An SU(N) antiferromagnet on a graph of seven sites and ten bonds

Each site has one of N colours A, B, …, and Pᵢⱼ swaps two sites. Enclose the lowest eigenvalue E₀ of
  (a) H = P₁₂ + 3P₁₃ + 3P₂₃ + P₂₄ + P₃₄ + P₃₅ + P₄₅ + 3P₄₆ + P₅₇ + P₆₇, with N = 3
  (b) H = 2P₁₂ + 3P₁₃ + 2P₂₃ + 3P₂₄ + 4P₃₄ + 2P₃₅ + 2P₄₅ + 2P₄₆ + 4P₅₇ + 2P₆₇, with N = 3
  (c) H = P₁₂ + P₁₃ + P₂₃ + P₂₄ + P₃₄ + P₃₅ + P₄₅ + P₄₆ + P₅₇ + P₆₇, with N = 3
  (d) H = P₁₂ + 2P₁₃ + P₂₃ + P₂₄ + 4P₃₄ + 4P₃₅ + 2P₄₅ + 2P₄₆ + 2P₅₇ + 4P₆₇, with N = 4

Bounds are rounded outwards (lower ones down, upper ones up). Percentages come from the rounded numbers as printed.

(a) Each swap is ±1, so E₀ ≥ −16. A group of sites is classified by Young diagrams of at most N rows, written by their row lengths. The sum of the swaps of a new site with the group equals the content of the new box, its column minus its row (Jucys and Murphy). Too few colours forbid the lowest contents. The swaps of two new sites with a group add up to their two contents minus their own swap, which must be 1 if their boxes share a row and −1 if they share a column. Split H into the left sides of
  P₁₂ + P₂₃ + P₂₄ ≥ −2: site 2's box has content at least 1 − N = −2
  P₁₃ + P₂₃ + P₃₄ ≥ −2: site 3's box has content at least −2
  P₁₃ + P₂₃ + P₃₅ ≥ −2: site 3's box has content at least −2
  P₄₅ + P₄₆ + P₅₇ + P₆₇ ≥ −2: adding 4 and 7 to {5, 6} gives at least 1 − 2 − 1 from (1, 1), −1 + 0 − 1 from (2)
  P₁₃ + 2P₄₆ ≥ −3
The shared terms add up: 1 + 1 + 1 = 3 for P₁₃, P₂₃; 2 + 1 = 3 for P₄₆. So E₀ ≥ −11.

For an upper bound, take the antisymmetric states of colours ABC on sites 1, 2 and 3; AB on sites 4 and 6; BC on sites 5 and 7. A swap is −1 within a group, and between groups its mean is the chance that the two colours agree. So ⟨H⟩ = −1 + 3·(−1) + 3·(−1) + 1/3 + 1/3 + 1/3 + 1/4 + 3·(−1) − 1 + 1/4 = −19/2 = −9.5.

Hence −11 ≤ E₀ ≤ −9.5, a gap of 10% of the trial energy's depth below the spectrum's mean (at 16/3). Numerically (uncertified) E₀ ≈ −10.2022, so the lower bound has 53% of the slack.

(b) Each swap is ±1, so E₀ ≥ −26. Split H into the left sides of
  2(P₁₂ + P₁₃ + P₂₄ + P₃₄) ≥ −4: adding 1 and 4 to {2, 3} gives at least 1 − 2 − 1 from (1, 1), −1 + 0 − 1 from (2)
  P₂₃ + P₃₄ + P₃₅ ≥ −2: site 3's box has content at least −2
  P₁₃ + P₂₃ + P₃₄ + P₃₅ ≥ −2: site 3's box has content at least −2
  2(P₄₅ + P₄₆ + P₅₇ + P₆₇) ≥ −4: adding 4 and 7 to {5, 6} gives at least 1 − 2 − 1 from (1, 1), −1 + 0 − 1 from (2)
  P₂₄ + 2P₅₇ ≥ −3
Here 1 + 2 = 3 for P₂₄; 2 + 2 = 4 for P₅₇; 2 + 1 = 3 for P₁₃; 2 + 1 + 1 = 4 for P₃₄; 1 + 1 = 2 for P₂₃, P₃₅. So E₀ ≥ −15.

For an upper bound, take the antisymmetric states of colours A on site 1; ABC on sites 2, 3 and 4; ABC on sites 5, 6 and 7. So ⟨H⟩ = 2·(1/3) + 3·(1/3) + 2·(−1) + 3·(−1) + 4·(−1) + 2·(1/3) + 2·(1/3) + 2·(1/3) + 4·(−1) + 2·(−1) = −34/3 ≤ −11.3333.

Hence −15 ≤ E₀ ≤ −11.3333, a gap of 18% of the trial energy's depth below the spectrum's mean (at 26/3). Numerically E₀ ≈ −13.0896, so the lower bound has 52% of the slack.

(c) Each swap is ±1, so E₀ ≥ −10. Split H into the left sides of
  (1/2)(P₁₂ + P₁₃ + P₂₄ + P₃₄) ≥ −1: adding 1 and 4 to {2, 3} gives at least 1 − 2 − 1 from (1, 1), −1 + 0 − 1 from (2)
  (1/2)(P₁₂ + P₂₃ + P₂₄) ≥ −1: site 2's box has content at least −2
  (1/2)(P₁₃ + P₂₃ + P₃₄ + P₃₅) ≥ −1: site 3's box has content at least −2
  P₄₅ + P₄₆ + P₅₇ + P₆₇ ≥ −2: adding 4 and 7 to {5, 6} gives at least 1 − 2 − 1 from (1, 1), −1 + 0 − 1 from (2)
  (1/2)P₃₅ ≥ −1/2
Here 1/2 + 1/2 = 1 for P₃₅, P₁₂, P₁₃, P₂₄, P₃₄, P₂₃. So E₀ ≥ −11/2 = −5.5.

For an upper bound, take the antisymmetric states of colours ABC on sites 1, 2 and 3; AB on sites 4 and 6; AC on sites 5 and 7. So ⟨H⟩ = −1 − 1 − 1 + 1/3 + 1/3 + 1/3 + 1/4 − 1 − 1 + 1/4 = −7/2 = −3.5.

Hence −5.5 ≤ E₀ ≤ −3.5, a gap of 29% of the trial energy's depth below the spectrum's mean (at 10/3). Numerically E₀ ≈ −4.7263, so the upper bound has 61% of the slack.

(d) Each swap is ±1, so E₀ ≥ −23. Split H into the left sides of
  P₁₃ + P₂₃ + P₃₄ + P₃₅ ≥ −3: site 3's box has content at least −3
  P₄₅ + P₄₆ + P₅₇ + P₆₇ ≥ −4: adding 4 and 7 to {5, 6} gives at least −2 − 3 + 1 from (1, 1), −1 + 0 − 1 from (2)
  P₂₄ + P₃₄ + P₄₅ + P₄₆ ≥ −3: site 4's box has content at least −3
  P₁₂ + P₁₃ + 2P₃₄ + 3P₃₅ + P₅₇ + 3P₆₇ ≥ −11
Here 1 + 1 = 2 for P₁₃, P₅₇, P₄₅, P₄₆; 2 + 1 + 1 = 4 for P₃₄; 3 + 1 = 4 for P₃₅, P₆₇. So E₀ ≥ −21.

For an upper bound, take the antisymmetric states of colours ABCD on sites 1, 3, 4 and 5; B on site 2; AD on sites 6 and 7. So ⟨H⟩ = 1/4 + 2·(−1) + 1/4 + 1/4 + 4·(−1) + 4·(−1) + 2·(−1) + 2·(1/4) + 2·(1/4) + 4·(−1) = −57/4 = −14.25.

Hence −21 ≤ E₀ ≤ −14.25, a gap of 34% of the trial energy's depth below the spectrum's mean (at 23/4).